Ground-state bootstrap of an anharmonic well in a magnetic field

A spinless particle of unit mass and charge moves in ℝ², with ħ = 1, in a uniform field B = 2 across the plane. H = ½(p − A)² + V, with A = ½B(−y, x) and
  V = −0.5(x² + y²) + 0.5(x² + y²)² + x²y² + 0.25(x³ − 3xy²).
Bound the ground energy E₀ on both sides.

Bounds, including those on V and trial energies, are rounded outwards (lower ones down, upper ones up). Widths, growth factors and percentages come from the printed numbers, and keep two significant digits.

Expanded,
  H = 0.5p_x² + 0.5p_y² − xp_y + yp_x + 0.5x⁴ + 2x²y² + 0.5y⁴ + 0.25x³ − 0.75xy².
Means are averaged over the symmetry y → −y with complex conjugation. The equations of motion are
  i[H, x] = p_x + y
  i[H, y] = p_y − x
  i[H, p_x] = p_y − 2x³ − 4xy² − 0.75x² + 0.75y²
  i[H, p_y] = −p_x − 4x²y − 2y³ + 1.5xy
and stationarity gives
  O = y: ⟨p_y⟩ − ⟨x⟩ = 0
  O = p_x: ⟨p_y⟩ − 2⟨x³⟩ − 4⟨xy²⟩ − 0.75⟨x²⟩ + 0.75⟨y²⟩ = 0
  O = xy: ⟨xp_y⟩ + ⟨yp_x⟩ − ⟨x²⟩ + ⟨y²⟩ = 0
  O = xp_x: ⟨p_x²⟩ + ⟨xp_y⟩ + ⟨yp_x⟩ − 2⟨x⁴⟩ − 4⟨x²y²⟩ − 0.75⟨x³⟩ + 0.75⟨xy²⟩ = 0
  O = yp_y: ⟨p_y²⟩ − ⟨xp_y⟩ − ⟨yp_x⟩ − 4⟨x²y²⟩ − 2⟨y⁴⟩ + 1.5⟨xy²⟩ = 0
No operator lowers the ground energy, so ⟨O†[H, O]⟩ ≥ 0:
  O = x − iy: −⟨xp_y⟩ + ⟨yp_x⟩ + ⟨x²⟩ + ⟨y²⟩ + 1 ≥ 0
  O = p_x + ip_y: −⟨p_x²⟩ − ⟨p_y²⟩ + 2⟨x³p_y⟩ − 4⟨x²yp_x⟩ + 4⟨xy²p_y⟩ − 2⟨y³p_x⟩ + 0.75⟨x²p_y⟩ + 1.5⟨xyp_x⟩ − 0.75⟨y²p_y⟩ + 5⟨x²⟩ + 5⟨y²⟩ ≥ 0
  O = p_x − ip_y: ⟨p_x²⟩ + ⟨p_y²⟩ − 2⟨x³p_y⟩ + 4⟨x²yp_x⟩ − 4⟨xy²p_y⟩ + 2⟨y³p_x⟩ − 0.75⟨x²p_y⟩ − 1.5⟨xyp_x⟩ + 0.75⟨y²p_y⟩ + 5⟨x²⟩ + 5⟨y²⟩ ≥ 0
  O = p_x − ix: −⟨p_x²⟩ + ⟨xp_y⟩ − ⟨yp_x⟩ − 2⟨x⁴⟩ − 4⟨x²y²⟩ − 0.75⟨x³⟩ + 0.75⟨xy²⟩ + 3⟨x²⟩ + 2⟨y²⟩ + 0.75⟨x⟩ + 0.5 ≥ 0
  O = p_y − iy: −⟨p_y²⟩ + ⟨xp_y⟩ − ⟨yp_x⟩ − 4⟨x²y²⟩ − 2⟨y⁴⟩ + 1.5⟨xy²⟩ + 2⟨x²⟩ + 3⟨y²⟩ − 0.75⟨x⟩ + 0.5 ≥ 0
Products of x and p are Weyl-ordered.

The lowest Landau level and V ≥ −0.26, which a sum of squares proves, give E₀ ≥ 0.74. With mixed moments, H equals 0.92 + v†Gv, where the positive pivots of G's Gaussian elimination show that it is a sum of squares:
  v = (p_y, ip_x, y², ixy, x², iy, x, 1), G = [0.5, −0.394, 0, 0.379, 0, −0.632, −0.5, 0; −0.394, 0.5, 0.083, 0, 0.096, 0.5, 0.632, −0.072; 0, 0.083, 0.5, 0.13, 0.494, 0.001, 0.108, −0.402; 0.379, 0, 0.13, 1.012, 0.15, −0.483, −0.003, −0.112; 0, 0.096, 0.494, 0.15, 0.5, 0.001, 0.125, −0.402; −0.632, 0.5, 0.001, −0.483, 0.001, 0.804, 0.634, −0.001; −0.5, 0.632, 0.108, −0.003, 0.125, 0.634, 0.804, −0.0935; 0, −0.072, −0.402, −0.112, −0.402, −0.001, −0.0935, 0.344], pivots ≈ 0.50, 0.19, 0.46, 0.25, 0.011, 0.0049, 0.0050, 0.019
So E₀ ≥ 0.92.

By themselves, squares O†O with O above weight 2 add nothing, since their leading terms can't cancel. They count in the rows that impose both ⟨O†O⟩ ≥ 0 and ⟨O†[H, O]⟩ ≥ 0. The weights are 1 for x and y and 2 for each momentum. The table has the least and greatest ⟨H⟩ that the constraints allow, for all O up to a weight, from exactly checked semidefinite duals. The width between them is relative to E₀ − min V ≈ 1.51.

constraints | free moments | lower | upper | width | seconds
squares only | 16 | 0.94 | none | — | 0.02
both, weight 2 | 13 | 0.94 | 1.71 | 0.51 | 0.03
both, weight 3 | 27 | 1.2463 | 1.308 | 0.041 | 0.09
both, weight 4 | 43 | 1.251612 | 1.25244 | 5.5×10⁻⁴ | 0.4
both, weight 5 | 70 | 1.25165918 | 1.2516618 | 1.7×10⁻⁶ | 2
both, weight 6 | 99 | 1.25165931 | 1.25165933 | 1.3×10⁻⁸ | 8

A trial state with 46 oscillator states a mode gives E₀ ≤ 1.25165932. With constraints left out at weight 4, each bound's distance from the opposite end of the best interval, [1.25165931, 1.25165932], grows by the factor in brackets:

restriction | lower | upper
momenta appear in no product | 1.221 (×650) | 1.68 (×550)
no product of two momenta | 1.25129 (×7.8) | 1.2532 (×2.0)
no O above weight 2 mixes variables | 1.231 (×440) | 1.314 (×80)
⟨O†[H, O]⟩ ≥ 0 only to weight 3, stationarity kept | 1.2470 (×98) | 1.308 (×72)
⟨O†O⟩ only to weight 3 | 1.2487 (×63) | 1.275 (×30)

With ⟨H⟩ at most the trial state's energy, the constraints bound other means, beside uncertified values.

mean of | certified at weight 4 | an optimum with squares only
L = xp_y − yp_x | [0.00916, 0.00956] | 0 within 10⁻⁴
x² + y² | [0.61716, 0.61750] | 0.79
x | [−0.01464, −0.01406] | 0 within 10⁻⁴
x² − y² | [0.00315, 0.00356] | 0 within 10⁻⁴
(x² + y²)² | [0.70583, 0.70647] | 0.63

The trial states (x + iy)ᵐ exp(−(x² + y²)/4v) have energies
  m = 0: 0.25/v + 5v² ≤ 1.283 at v = 0.29
  m = 1: 0.5/v − 1 + 15v² ≤ 1.938 at v = 0.26
At B = 0, weight 4 and a trial state put the ground energy in [0.925301, 0.925361], so the diamagnetic shift is in [0.3262983, 0.3263584]. Keeping the zero-field state adds B²⟨x² + y²⟩/8 ≈ 0.3559, which is 9.1% above the shift's upper bound. In other fields, at weight 4:

B | E₀ | ⟨xp_y − yp_x⟩
1 | [1.0114, 1.0130] | [0.0041, 0.0058]
3 | [1.60381, 1.60427] | [0.0134, 0.0147]
4 | [2.02480, 2.02515] | [0.0185, 0.0201]